The Hartree–Fock weight in disilane, from energy moments

Disilane, H₆Si₂, has the SMILES [SiH3][SiH3], whose order numbers its heavy atoms. The conformer taken has these (x, y, z) in Å and their images under x → −x and (y, z) → (−y, −z): Si1 (0, 0, −1.13), H on Si1 (1.20, 0.69, −1.65), H on Si1 (0, −1.39, −1.65). Ĥ is the Coulomb Hamiltonian of 10 electrons (24 more are frozen) in 9 orbitals: 2au² 6bu² 2bg² 6ag² 7ag² of Hartree–Fock (RHF) in cc-pVDZ, and the span of their 4 most occupied MP2 natural virtuals. Its rounded integrals define a finite-basis problem, not the continuum one. Energies are in mEh, with totals counted from E(RHF) = −581.336 Eh. The Fock levels are 2au −503 (59% on H), 6bu −502 (59% on H), 2bg −471 (68% on H), 6ag −470 (68% on H), 7ag −413, 7bu 247, 3au 248, 8ag 364 and 8bu 379. Percentages are uncertified weights of orbitals on atoms (all H together) and, below, of vectors in excitations i → a of the RHF determinant (only the largest are listed).

ψ is the lowest of 1374 ¹Ag states (in C₂h), with energy E₀. Bound w = |⟨Φ|ψ⟩|², for the RHF determinant Φ, from its Lanczos coefficients a_k (diagonal) and b_k, which encode its energy moments, and a sharp floor under the second level. Bounds are rounded outwards. Widths are taken from the printed bounds; other table entries, intermediate steps and diagnostics use unrounded values.

As exceptions, (V/D)², the share of the variance and the share of the slack come from the printed numbers.

The second ¹Ag level (62% 6bu → 7bu), rounded down, is β = 482. A verified Cholesky factorization of Ĥ − β plus a rank-one term proves that only ψ lies below it (this step needs the whole matrix, and is not timed below). So w is Φ's whole weight below 482. These are the heaviest excitations in ψ, each with the norm V and mean energy D of its part of ĤΦ, and the first-order weight (V/D)² (all uncertified):
excitation | coupling V | energy D | (V/D)² | weight in ψ
7ag² → 7bu² | 43 | 813 | 0.0028 | 0.0021
7ag² → 3au² | 43 | 813 | 0.0028 | 0.0021
6bu 7ag → 7bu 8ag | 46 | 1102 | 0.0017 | 0.0016
2au 7ag → 3au 8ag | 45 | 1103 | 0.0017 | 0.0015
6ag 7ag → 7bu 8bu | 34 | 1050 | 0.0010 | 0.0010

Their V² make up 33% of the variance, b₁² = 165.33². With a₁ = 0, Cantelli's inequality gives w ≥ 482²/(482² + 165.33²) ≈ 0.894. Next, a₂ = 1184.25, so the Ritz values are 592.125 ∓ √(592.125² + 165.33²) = −22.65 and 1206.90. As E₀ is below the first, averaging (Ĥ − 1206.90)² in Φ gives w ≤ (165.33² + 1206.90²)/1229.55² ≈ 0.9816 (Gauss). For the other side, the pivots of the Lanczos matrix minus β start from d₁ = −482, with d₂ = 1184.25 − 482 + 165.33²/482 = 759.0. Closing the chain with a* = β + b₂²/d₂ = 482 + 293.30²/759.0 = 595.3 makes β an eigenvalue, with the levels −25.5, 482 and 1323.1 (Gauss–Radau) and the lowest eigenvector (1, −0.1543, 0.0729). No spectrum with these moments has less weight below β (Chebyshev–Markov–Stieltjes), so w ≥ 1/(1 + 0.1543² + 0.0729²) > 0.9716.

Repeating this for 7 steps (8 ms to find a_k and b_k), the lowest levels also enclose E₀ (Lehmann, Ritz). The last column uses the uncertified w = 0.97825:
k | a_k | b_k | d_k | a* | E₀ ≥ | E₀ ≤ | w ≥ | w ≤ | width/(1 − w)
1 | 0 | 165 | −482 | 425 | −56.8 | 0 | 0.894 | 1 | 4.9
2 | 1184 | 293 | 759 | 595 | −25.6 | −22.6 | 0.9716 | 0.9816 | 0.46
3 | 1704 | 719 | 1109 | 948 | −24.06 | −23.60 | 0.9773 | 0.9795 | 0.10
4 | 1689 | 795 | 741 | 1335 | −23.92 | −23.81 | 0.97805 | 0.97869 | 0.029
5 | 2228 | 990 | 893 | 1580 | −23.895 | −23.866 | 0.97820 | 0.97841 | 0.0097
6 | 2330 | 1056 | 750 | 1969 | −23.8901 | −23.8828 | 0.978235 | 0.978298 | 0.0029
7 | 2830 | 1128 | 861 | 1962 | −23.8891 | −23.8872 | 0.978243 | 0.978262 | 0.00087

At k = 3, 43% of the slack is in the lower bound, whose spectrum puts 0.0050 at 482. The true second level has 0.00016, and the heaviest excited levels have 0.0023 at 803 (41% 7ag² → 3au²), 0.0032 at 1077 (17% 6bu 6ag → 7bu 8ag) and 0.0052 at 1273 (16% 2au 2bg → 8ag 8bu), uncertified. Lowering β to 229 or 77 would leave w ≥ 0.9732 or 0.949. Knowing E₀ = −23.89 would give Eckart's w ≥ 482/505.89 ≈ 0.952, and Gordon's w ≤ 1/(1 + (23.89/165.33)²) ≈ 0.980, and then [0.9772, 0.9786] at k = 2, [0.97812, 0.97833] at k = 3 and [0.978225, 0.978268] at k = 4.

Varying Si1–Si2 (moving its two sides rigidly), with new orbitals each time:
Si1–Si2 | b₁ | a₂ | b₂ | β | w ≥ (Cantelli) | w at k = 2 | w later | heaviest excitation
2.00 Å | 181 | 1205 | 315 | 472 | 0.871 | [0.965, 0.979] | [0.9736, 0.9763] at k = 3 | 0.21% 7ag² → 7bu²
2.26 Å | 165 | 1184 | 293 | 482 | 0.894 | [0.9716, 0.9816] | [0.9773, 0.9795] at k = 3 | 0.21% 7ag² → 7bu²
2.60 Å | 154 | 1101 | 338 | 461 | 0.899 | [0.967, 0.982] | [0.9751, 0.9782] at k = 3 | 0.88% 7ag² → 8bu²